Is the CCSD density matrix that of any state? Dithioglyoxal (SCHCHS) with C1–C2 at 1.8 Å, (10e, 10o)

The model geometry is planar C2h, with these bond lengths in Å: C1–S1, C2–S2 1.62; C1–C2 1.46; C1–H1, C2–H2 1.10. Angles: S1–C1–C2 123°, H1–C1–C2 115°. Dihedral: S1–C1–C2–S2 180°. From there C1–C2 is set to 1.8 Å, the pieces moving rigidly. H is the Coulomb Hamiltonian of 10 electrons in the 10 natural orbitals of a ¹Ag CASSCF/6-31G solution, with 18 inner orbitals (8 ag, 1 bg, 1 au, 8 bu) kept full. This finite model is defined by its integrals in double precision, and its lower bounds say nothing about the continuum.

Orbitals (C2h labels; main atomic weights):
1 (ag): σ(C–S); S 3p 51%, C 2p 26%
2 (bu): σ(C–S); S 3p 50%, C 2p 31%
3 (ag): σ(C1–C2); C 2p 79%, C 2s 17%
4 (au): π(C–S, C–C); C 2p 52%, S 3p 48%
5 (bg): π(C–S); S 3p 67%, C 2p 33%
6 (au): π*(C–S); S 3p 52%, C 2p 48%
7 (bg): π*(C–S, C–C); C 2p 67%, S 3p 33%
8 (bu): σ*(C1–C2); C 2p 54%, C 2s 35%
9 (ag): σ*(C–S); S 3p 40%, C 2p 30%
10 (bu): σ*(C–S); S 3p 40%, C 2p 40%

The determinant Φ with occupations |2222200000⟩ lies at −871.7258 hartree. E is H's lowest singlet eigenvalue, in millihartree (mEh) from there, and −E will be called the correlation energy. Which positivity conditions do the CCSD moments break, and does that take the CCSD energy below E?

Energy bounds are rounded outwards (lower ones down, upper ones up), and the Hartree–Fock, MP2, CCSD and CCSD(T) energies towards E. The bounds' gaps, and the percentages that follow, come from the printed numbers.

⟨H⟩ is linear in the one- and two-electron density matrices (the moments), so its minimum under conditions that every state obeys is a lower bound, here certified in interval arithmetic. The minimizing moments are called the optimum. With annihilators a, occupations n = a†a and their total N, ⟨B†B⟩ ≥ 0 for any linear combination B of monomials aa (D), a†a† (Q) or a†a (G). For aaa (T1) or a†aa (T2), the three-electron terms cancel in ⟨B†B + BB†⟩ ≥ 0. The moments are spin-invariant, and obey the sum rules ⟨X(N − 10)⟩ = ⟨XS_z⟩ = 0 for X = 1 or a†a.

Full CI (4,936 ¹Ag functions) gives a state Ψ with the leading weights |2222200000⟩ 0.851, |2221111000⟩ 0.036, |2222020000⟩ 0.019, |2202200200⟩ 0.013, |2220220000⟩ 0.0097, |2220202000⟩ 0.0064. Ψ proves E ≤ −166.699 and is numerically exact, so a lower bound's gap to that is its own slack. MP2, CCSD (iterated from the CISD amplitudes) and CCSD(T) are floating-point values for the same H, on the restricted Hartree–Fock solution that Φ relaxes to. Its HOMO–LUMO gap is 0.44 hartree. In mEh from Φ, it lies at −1.636, MP2 at −134.073, CCSD at −163.794 and CCSD(T) at −165.570.

The CCSD moments are symmetrized matrix elements between its left (Λ) and right states. They obey the sum rules and give its energy, but since the two states differ, squares need not be positive. Like the optima, they are uncertified. In this selection, n with no arrow counts both spins, and S is an orbital's spin.
rounded mean of | Ψ | CCSD | DQG+T1+T2 | DQG
n₁ | 1.972 | 1.973 | 1.971 | 1.966
n₂ | 1.971 | 1.973 | 1.971 | 1.966
n₃ | 1.950 | 1.952 | 1.949 | 1.941
n₄ | 1.903 | 1.907 | 1.902 | 1.895
n₅ | 1.888 | 1.894 | 1.886 | 1.857
n₆ | 0.122 | 0.116 | 0.124 | 0.151
n₇ | 0.089 | 0.085 | 0.090 | 0.100
n₈ | 0.050 | 0.048 | 0.051 | 0.059
n₉ | 0.028 | 0.026 | 0.028 | 0.032
n₁₀ | 0.027 | 0.026 | 0.028 | 0.033
a†₆↑a†₆↓a₅↓a₅↑ | −0.136 | −0.134 | −0.139 | −0.184
a†₈↑a†₈↓a₃↓a₃↑ | −0.119 | −0.118 | −0.120 | −0.133
a†₆↑a†₆↓a₄↓a₄↑ | −0.100 | −0.096 | −0.099 | −0.085
S₆·S₇ | −0.028 | −0.028 | −0.028 | −0.024
S₄·S₅ | −0.028 | −0.028 | −0.028 | −0.024

An eigenvalue is the least value of a condition's mean square over B with coefficients of norm 1. For the CCSD moments:
condition | eigenvalue | its operator B
D | −0.00034 | 0.96 a₇↓a₇↑ − 0.22 a₈↓a₈↑ + …
Q | −0.00025 | 0.77 a†₄↑a†₄↓ − 0.51 a†₃↑a†₃↓ + 0.23 a†₅↑a†₅↓ − 0.16 a†₁↑a†₃↓ + 0.16 a†₁↓a†₃↑ + …
G | −0.00032 | 0.86 a†₅↑a₇↓ − 0.44 a†₄↑a₆↓ − 0.12 a†₁↑a₉↓ + 0.12 a†₆↑a₄↓ − 0.12 a†₂↑a₈↓ + …
T1 | above −10⁻⁵ | –
T2 | −0.0011 | 0.36 n₆↓a₆↑ + 0.30 n₇↓a₆↑ − 0.25 a†₅↑a₇↑a₄↑ − 0.21 a†₄↑a₇↑a₅↑ − 0.20 a†₄↓a₇↑a₅↓ + …

CCSD violates D, for example on orbitals 4 [π(C–S, C–C)], 6 [π*(C–S)] and 7 [π*(C–S, C–C)]. Take B₁ = a₄↓a₄↑, B₂ = a₆↓a₆↑ and B₃ = a₇↓a₇↑.
rounded mean of | Ψ | CCSD
B₁†B₁ = n₄↑n₄↓ | 0.92249 | 0.92504
B₂†B₂ = n₆↑n₆↓ | 0.03300 | 0.02971
B₃†B₃ = n₇↑n₇↓ | 0.01590 | 0.01366
B₁†B₂ = a†₄↑a†₄↓a₆↓a₆↑ | −0.09960 | −0.09619
B₁†B₃ = a†₄↑a†₄↓a₇↓a₇↑ | −0.08446 | −0.08552
B₂†B₃ = a†₆↑a†₆↓a₇↓a₇↑ | 0.01965 | 0.01966
For B = B₁ − 12B₂ + 23B₃, the last column gives ⟨B†B⟩ = 0.92504 + 144×0.02971 + 529×0.01366 + 24×0.09619 − 46×0.08552 − 552×0.01966 = −0.04826, against 1.74403 in Ψ.

CCSD violates Q, for example on orbitals 4 [π(C–S, C–C)], 5 [π(C–S)], 6 [π*(C–S)] and 7 [π*(C–S, C–C)]. Take B₁ = a†₆↑a†₇↑ and B₂ = a†₄↑a†₅↑.
rounded mean of | Ψ | CCSD
B₁†B₁ = (1−n₆↑)(1−n₇↑) = 1 − n₆↑ − n₇↑ + n₆↑n₇↑ | 0.89717 | 0.90022
B₂†B₂ = (1−n₄↑)(1−n₅↑) = 1 − n₄↑ − n₅↑ + n₄↑n₅↑ | 0.00280 | 0.00023
B₁†B₂ = a₇↑a₆↑a†₄↑a†₅↑ = a†₄↑a†₅↑a₇↑a₆↑ | 0.01585 | 0.01650
In the last column the cross term's size exceeds the Cauchy–Schwarz limit √(0.90022×0.00023) = 0.01439. For B = B₁ − 43B₂, ⟨B†B⟩ = 0.90022 + 1849×0.00023 − 86×0.01650 = −0.09351, against 4.71127 in Ψ.

CCSD violates G, for example on orbitals 4 [π(C–S, C–C)], 5 [π(C–S)], 6 [π*(C–S)] and 7 [π*(C–S, C–C)]. Take B₁ = a†₄↑a₆↓ and B₂ = a†₅↑a₇↓.
rounded mean of | Ψ | CCSD
B₁†B₁ = (1−n₄↑)n₆↓ = n₆↓ − n₄↑n₆↓ | 0.02113 | 0.01808
B₂†B₂ = (1−n₅↑)n₇↓ = n₇↓ − n₅↑n₇↓ | 0.01696 | 0.01394
B₁†B₂ = a†₆↓a₄↑a†₅↑a₇↓ = −a†₅↑a†₆↓a₇↓a₄↑ | −0.01628 | −0.01593
In the last column the cross term's size exceeds the Cauchy–Schwarz limit √(0.01808×0.01394) = 0.01588. For B = 6B₁ + 7B₂, ⟨B†B⟩ = 36×0.01808 + 49×0.01394 − 84×0.01593 = −0.00418, against 0.22420 in Ψ.

The lower bounds L are:
conditions | L | gap over −E | seconds
DQ | −3020.363 | 1712% | 0.4
DQG | −186.933 | 12% | 0.8
DQG+T1 | −174.106 | 4.4% | 2.3
DQG+T1+T2 | −167.871 | 0.70% | 14
Each comes with an identity ⟨H⟩ − L = a sum of squares, which holds for any moments that obey the sum rules. Split by condition, the certificates found give, in mEh:
certificate | moments | D | Q | G | T1 | T2 | rounding | ⟨H⟩ − L
DQ | Ψ | 1413.598 | 1440.065 | – | – | – | 0.001 | 2853.664
DQ | CCSD | 1415.883 | 1440.686 | – | – | – | 0.000 | 2856.569
DQG | Ψ | 2.166 | 1.905 | 16.161 | – | – | 0.002 | 20.234
DQG | CCSD | 2.146 | 1.900 | 19.093 | – | – | 0.000 | 23.139
DQG+T1 | Ψ | 0.435 | 0.121 | 3.892 | 2.957 | – | 0.002 | 7.407
DQG+T1 | CCSD | 0.273 | 0.114 | 6.949 | 2.976 | – | 0.000 | 10.312
DQG+T1+T2 | Ψ | 0.009 | 0.016 | 0.438 | 0.002 | 0.705 | 0.002 | 1.172
DQG+T1+T2 | CCSD | 0.015 | 0.015 | 1.685 | 0.002 | 2.358 | 0.002 | 4.077

CCSD is at least 2.905 mEh above E (about 1.7% of −E), although no state has its moments. CCSD(T) is at least 1.129 mEh above E (about 0.68% of −E). MP2 is at least 32.626 mEh above E (about 20% of −E).